A Delsarte–Yudin test of the axes through a cyclic code of length 14 and dimension 5 over GF(2) as a ground state of 1/r³ on ℝP¹³

N = 16 undirected axes in ℝ¹⁴ act as classical particles. Two at an angle θ have the distance r = sin θ. The energy E sums 1/r³ over all 120 pairs, and E₀ is its minimum. The candidate is the axes through the sequences of length 14 over GF(2) that obey the linear recurrence with characteristic polynomial z⁵ + z⁴ + z³ + 1, with each symbol replaced by ±1 and the whole vector normalized.

Bounds are rounded outwards (lower ones down, upper ones up). Unlike other decimals, differences from a bound (also as percentages) use its printed value.

Words that differ in w places have the inner product 1 − (1/7)w. The code is linear, and listing it gives each word's partners as 7 at w = 6, 16 at w = 7, 7 at w = 8, 1 at w = 14. Opposite points share an axis, so the counts at ± each inner product are added and halved.

With t = cos²θ, a pair has f(t) = 1/(1 − t)^(3/2). The zonal polynomials of ℝP¹³ are P₁ = (14t − 1)/13, P₂ = (96t² − 32t + 1)/65, P₃ = (528t³ − 360t² + 54t − 1)/221, … Decimals are calculated from unrounded values, and then rounded.
t | partners n | f | P₁ | P₂ | P₃
0 | 8 | 1 | −1/13 | 1/65 | −1/221
1/49 | 7 | 1.0314122 | −5/91 | 929/156065 | −0.00019642
So E/N = ½ Σ n f = 7.6099427. The candidate's structure factors S_k = 1 + Σ n P_k are S₁ = 0, S₂ = 25968/22295, S₃ = 0.96243, so it's a 1-design. Any configuration's S_k are sums of squares, and for h = Σ c_k P_k,
2E/N = 16c₀ − h(1) + Σ n (f − h) + Σ_(k≥1) c_k S_k.
A bound needs h ≤ f and c₁, c₂, … ≥ 0.

Interpolating f at its own 0, 1/49, 1/49 gives Newton coefficients 1, 1.5391978, 1.9674553, and h = 1.1334245 + 2.0009452 P₁ + 1.3321312 P₂. It proves E₀/N ≥ 6.8341, and misses the candidate by (c₂S₂)/2 ≈ 0.776.

With S₁ = 0 the 15 partners have the mean t = 1/105, so Jensen's inequality suggests a tangent nearby. At t = 1/100, f = 1.0151897 and f′ = 1.5381662, so the tangent is h = 1.1096771 + 1.4282972 P₁. The slack f − h = (t − 1/100)² f⁽²⁾(ξ)/2 is nonnegative, like every derivative of f. Hence E₀/N ≥ (16c₀ − h(1))/2 ≈ (16 × 1.1096771 − 2.5379743)/2, and
7.60842 ≤ E₀/N ≤ 7.60995.

These bounds differ by 0.00153, which is 0.15% of the 0.991 saved over random positions. Of the slack, 50.7% comes from t = 0 and 49.3% from t = 1/49. The candidate is not a ground state: numerical descent reaches a verified E/N ≤ 7.60911, which is below the candidate's E/N by 0.000833, or 54% of the gap. So 7.60842 ≤ E₀/N ≤ 7.60911.